A lower bound worked in full for triplet CNC⁻ with C1–N at 1.5 Å, (4e, 4o)

The model geometry, chosen for the triplet, is linear, with these bond lengths in Å: each C–N 1.26. From there C1–N is set to 1.5 Å, the pieces moving rigidly. H is the Coulomb Hamiltonian of 4 electrons in the 4 natural orbitals of a ³A₂ CASSCF/cc-pVDZ solution, with 8 inner orbitals (6 a₁, 1 b₁, 1 b₂) kept full.

Orbitals (C2v labels; main atomic weights):
1 (a₁): σ(C1–N); N 2p 41%, C1 2p 32%
2 (b₁), 3 (b₂): C1 2pπ
4 (a₁): σ*(C1–N); C1 2p 54%, N 2p 18%

With E_pq = Σ_σ a†_pσ a_qσ, and leaving out the constant energy of the nuclei and inner orbitals, H = Σ h_pq E_pq + ½ Σ (pq|rs)(E_pq E_rs − δ_qr E_ps). The integrals below, rounded to whole millihartrees (mEh), define this finite model, whose lower bounds say nothing about the continuum. Those not related to them by permutation symmetry are zero.
h₁₁ = −2047, h₂₂ = −1299, h₃₃ = −1299, h₄₄ = −1140, h₁₄ = −10
(11|11) = 713, (22|22) = 477, (33|33) = 477, (44|44) = 710, (11|22) = 405, (11|33) = 405, (11|44) = 675, (22|33) = 432, (22|44) = 460, (33|44) = 460
(12|12) = 14, (13|13) = 14, (14|14) = 174, (23|23) = 23, (24|24) = 24, (34|34) = 24
(11|14) = 119, (12|24) = −16, (13|34) = −16, (14|22) = −66, (14|33) = −66, (14|44) = 60

Enclose its lowest triplet energy E by a trial state and a certificate short enough to check.

Energy bounds are rounded outwards (lower ones down, upper ones up), and floors on eigenvalues and the certificate's constant are rounded down. Gaps come from the printed energies.

The determinant Φ with occupations |2110⟩ and parallel open spins has E₀ = 2h₁₁ + h₂₂ + h₃₃ + (11|11) + 2(11|22) + 2(11|33) + (22|33) − (12|12) − (13|13) − (23|23) = −3978. These orthogonal functions have its spin:
E₄₁²Φ/2, with coupling to Φ (14|14) = 174, lies −2h₁₁ + 2h₄₄ − (11|11) + (44|44) − 2(11|22) − 2(11|33) + 2(22|44) + 2(33|44) + (12|12) + (13|13) − (24|24) − (34|34) = 2011 above it
E₄₂E₂₁Φ, with squared norm 2 and coupling to Φ h₁₄ + (11|14) + (12|24) + (14|22) + (14|33) = −39
E₃₁E₄₃Φ, with squared norm 2 and coupling to Φ −h₁₄ − (11|14) + (12|24) + 2(13|34) − (14|22) − (14|33) = −25
On Φ and these, H − E₀ has the lower triangle [0; 174, 2011; −39, −34, 1845; −25, 98, −159, 1805]. The coefficients 1, −0.09, 0.02, 0.02 give E ≤ −3978 − 16.4885/1.0097 ≤ −3994.33. Full CI, which is numerically exact, gives E ≤ −3994.357, so the correlation energy E₀ − E is 16.357 mEh.

On 4 electrons, H is a sum over pairs of K = (h + h′)/3 + v, where h and h′ act on the pair's two electrons and v is their repulsion. A triplet has on average 2 singlet and 4 triplet pairs. Each costs at least K's lowest eigenvalue for its spin (the D condition). The normalized pair 11 has 2×(−2047)/3 + 713 = −651.7, and 12 has (−2047 − 1299)/3 + 405 ± 14. Here are K's blocks, as rounded lower triangles, each with a floor on its eigenvalues that was proved by exact elimination.
Singlet 11, 14, 22, 33, 44: [−651.7; 163.6, −213.3; 14.0, −22.6, −389.0; 14.0, −22.6, 23.0, −389.0; 174.0, 80.1, 24.0, 24.0, −50.0] ≥ −737.0
Singlet 12, 24: [−696.3; −85.3, −329.0] ≥ −715.2
Singlet 13, 34: [−696.3; −85.3, −329.0] ≥ −715.2
Singlet 23: −411.0
Triplet 12, 24: [−724.3; 53.3, −377.0] ≥ −732.4
Triplet 13, 34: [−724.3; 53.3, −377.0] ≥ −732.4
Triplet 14: at least −561.4
Triplet 23: −457.0
So E ≥ −2×737.0 − 4×732.4 = −4403.6, a gap of 2502% of the correlation energy.

Holes give the Q condition. The full shell has the Fock elements F₁₁ = −2047 + 713 + 2×405 − 14 + 2×405 − 14 + 2×675 − 174 = 1434, F₂₂ = −1299 + 477 + 2×405 − 14 + 2×432 − 23 + 2×460 − 24 = 1711, F₃₃ = −1299 + 477 + 2×405 − 14 + 2×432 − 23 + 2×460 − 24 = 1711, F₄₄ = −1140 + 710 + 2×675 − 174 + 2×460 − 24 + 2×460 − 24 = 2538 and F₁₄ = −63, and the energy tr(h + F) = 1609. Its 4 holes have −F for h and the same repulsion, and form 2 singlet and 4 triplet pairs.
Singlet 11, 14, 22, 33, 44: [−243.0; 198.0, −475.0; 14.0, −22.6, −663.7; 14.0, −22.6, 23.0, −663.7; 174.0, 114.6, 24.0, 24.0, −982.0] ≥ −1033.4
Singlet 12, 24: [−629.3; −61.0, −932.3] ≥ −944.2
Singlet 13, 34: [−629.3; −61.0, −932.3] ≥ −944.2
Singlet 23: at least −685.7
Triplet 12, 24: [−657.3; 29.0, −980.3] ≥ −983.0
Triplet 13, 34: [−657.3; 29.0, −980.3] ≥ −983.0
Triplet 14: −823.0
Triplet 23: at least −731.7
So E ≥ 1609 − 2×1033.4 − 4×983.0 = −4389.8, a gap of 2418%.

Subtracting squares first does better. Let γ_pq = ⟨E_pq⟩ and Γ_pq,rs = Σ_στ ⟨a†_pσ a†_qτ a_sτ a_rσ⟩ = Γ_qp,sr = Γ_rs,pq in a real state, so that ⟨H⟩ = Σ h_pq γ_pq + ½ Σ (pr|qs) Γ_pq,rs. ‖B‖² is ⟨B†B⟩ summed over any spin components, P†_pq = a†_p↑a†_q↓ + a†_q↑a†_p↓ (one term if p = q), and σ_pq = a†_p σ a_q with Pauli's matrices.
s₁ = ‖P†₁₄ + 0.39P†₁₁ + 0.04P†₄₄‖² = 2.1537 − 1.1521γ₁₁ − 1.0016γ₄₄ − 0.86γ₁₄ + 0.07605Γ₁₁,₁₁ + Γ₁₄,₁₄ + Γ₁₄,₄₁ + 0.0008Γ₄₄,₄₄ + 0.78Γ₁₁,₁₄ + 0.0156Γ₁₁,₄₄ + 0.08Γ₁₄,₄₄
s₂ = ‖P†₁₁ + 0.11P†₂₂ + 0.11P†₃₃ + 0.09P†₄₄‖² = 1.0323 − γ₁₁ − 0.0121γ₂₂ − 0.0121γ₃₃ − 0.0081γ₄₄ + 0.5Γ₁₁,₁₁ + 0.00605Γ₂₂,₂₂ + 0.00605Γ₃₃,₃₃ + 0.00405Γ₄₄,₄₄ + 0.11Γ₁₁,₂₂ + 0.11Γ₁₁,₃₃ + 0.09Γ₁₁,₄₄ + 0.0121Γ₂₂,₃₃ + 0.0099Γ₂₂,₄₄ + 0.0099Γ₃₃,₄₄
s₃ = ‖σ₁₄ − 0.09σ₄₁ + 0.03σ₂₂ + 0.03σ₃₃‖² = 0.0243γ₁₁ + 0.0027γ₂₂ + 0.0027γ₃₃ + 3γ₄₄ − 2.0162Γ₁₄,₁₄ − 1.0081Γ₁₄,₄₁ − 0.0027Γ₂₂,₂₂ − 0.0018Γ₂₃,₂₃ − 0.0036Γ₂₃,₃₂ − 0.0027Γ₃₃,₃₃ + 0.54Γ₁₁,₄₄ − 0.1092Γ₁₂,₂₄ − 0.0546Γ₁₂,₄₂ − 0.1092Γ₁₃,₃₄ − 0.0546Γ₁₃,₄₃
s₄ = ‖E₂₂ + E₃₃ − E₁₁ − 0.74E₄₄‖² = γ₁₁ + γ₂₂ + γ₃₃ + 0.5476γ₄₄ + Γ₁₁,₁₁ − 2Γ₁₂,₁₂ − 2Γ₁₃,₁₃ + 1.48Γ₁₄,₁₄ + Γ₂₂,₂₂ + 2Γ₂₃,₂₃ − 1.48Γ₂₄,₂₄ + Γ₃₃,₃₃ − 1.48Γ₃₄,₃₄ + 0.5476Γ₄₄,₄₄

In ⟨H⟩ − 430.1s₁ − 110.7s₂ − 267.3s₃ − 16.8s₄, these coefficients change:
constant: −2.1537×430.1 − 1.0323×110.7 ≥ −1040.59
γ₁₁: −2047 + 1.1521×430.1 + 110.7 − 0.0243×267.3 − 16.8 ≈ −1464.08
γ₂₂: −1299 + 0.0121×110.7 − 0.0027×267.3 − 16.8 ≈ −1315.18
γ₃₃: −1299 + 0.0121×110.7 − 0.0027×267.3 − 16.8 ≈ −1315.18
γ₄₄: −1140 + 1.0016×430.1 + 0.0081×110.7 − 3×267.3 − 0.5476×16.8 ≈ −1519.41
γ₁₄: −20 + 0.86×430.1 ≈ 349.89
Γ₁₁,₁₁: 356.5 − 0.07605×430.1 − 0.5×110.7 − 16.8 ≈ 251.64
Γ₁₂,₁₂: 405 + 2×16.8 = 438.6
Γ₁₃,₁₃: 405 + 2×16.8 = 438.6
Γ₁₄,₁₄: 675 − 430.1 + 2.0162×267.3 − 1.48×16.8 ≈ 758.97
Γ₁₄,₄₁: 174 − 430.1 + 1.0081×267.3 ≈ 13.37
Γ₂₂,₂₂: 238.5 − 0.00605×110.7 + 0.0027×267.3 − 16.8 ≈ 221.75
Γ₂₃,₂₃: 432 + 0.0018×267.3 − 2×16.8 ≈ 398.88
Γ₂₃,₃₂: 23 + 0.0036×267.3 ≈ 23.96
Γ₂₄,₂₄: 460 + 1.48×16.8 ≈ 484.86
Γ₃₃,₃₃: 238.5 − 0.00605×110.7 + 0.0027×267.3 − 16.8 ≈ 221.75
Γ₃₄,₃₄: 460 + 1.48×16.8 ≈ 484.86
Γ₄₄,₄₄: 355 − 0.0008×430.1 − 0.00405×110.7 − 0.5476×16.8 ≈ 345.01
Γ₁₁,₁₄: 238 − 0.78×430.1 ≈ −97.48
Γ₁₁,₂₂: 14 − 0.11×110.7 ≈ 1.82
Γ₁₁,₃₃: 14 − 0.11×110.7 ≈ 1.82
Γ₁₁,₄₄: 174 − 0.0156×430.1 − 0.09×110.7 − 0.54×267.3 ≈ 12.99
Γ₁₂,₂₄: −32 + 0.1092×267.3 ≈ −2.81
Γ₁₂,₄₂: −132 + 0.0546×267.3 ≈ −117.41
Γ₁₃,₃₄: −32 + 0.1092×267.3 ≈ −2.81
Γ₁₃,₄₃: −132 + 0.0546×267.3 ≈ −117.41
Γ₁₄,₄₄: 120 − 0.08×430.1 ≈ 85.59
Γ₂₂,₃₃: 23 − 0.0121×110.7 ≈ 21.66
Γ₂₂,₄₄: 24 − 0.0099×110.7 ≈ 22.9
Γ₃₃,₄₄: 24 − 0.0099×110.7 ≈ 22.9
Sharing each, unrounded, among its equal moments gives new integrals, and a new K.
Singlet 11, 14, 22, 33, 44: [−472.77; 13.54, −222.17; 1.82, −22.63, −433.28; 1.82, −22.63, 21.66, −433.28; 12.99, 142.99, 22.90, 22.90, −322.93] ≥ −473.92
Singlet 12, 24: [−473.82; −1.79, −436.00] ≥ −473.91
Singlet 13, 34: [−473.82; −1.79, −436.00] ≥ −473.91
Singlet 23: at least −453.95
Triplet 12, 24: [−501.82; −1.02, −484.00] ≥ −501.88
Triplet 13, 34: [−501.82; −1.02, −484.00] ≥ −501.88
Triplet 14: at least −248.90
Triplet 23: at least −501.87
So E ≥ −1040.59 − 2×473.92 − 4×501.88 = −3995.95, a gap of 9.7%, and with the short trial state −3995.95 ≤ E ≤ −3994.33.

What each square buys, with the weights optimized afresh each time:
square | E ≥ with those up to it | E ≥ with all but it
s₁ | −4267 | −4374
s₂ | −4182.0 | −4006.9
s₃ | −4032.1 | −4182.0
s₄ | −3995.9 | −4032.1

A semidefinite program over all squares of aa, a†a† and a†a (DQG) certifies −3994.869 (a gap of 3.1%, in 0.02 s). Adding T1 and T2′, the sums of two squares of cubic operators whose three-electron terms cancel, gives −3994.358 (exact but for rounding).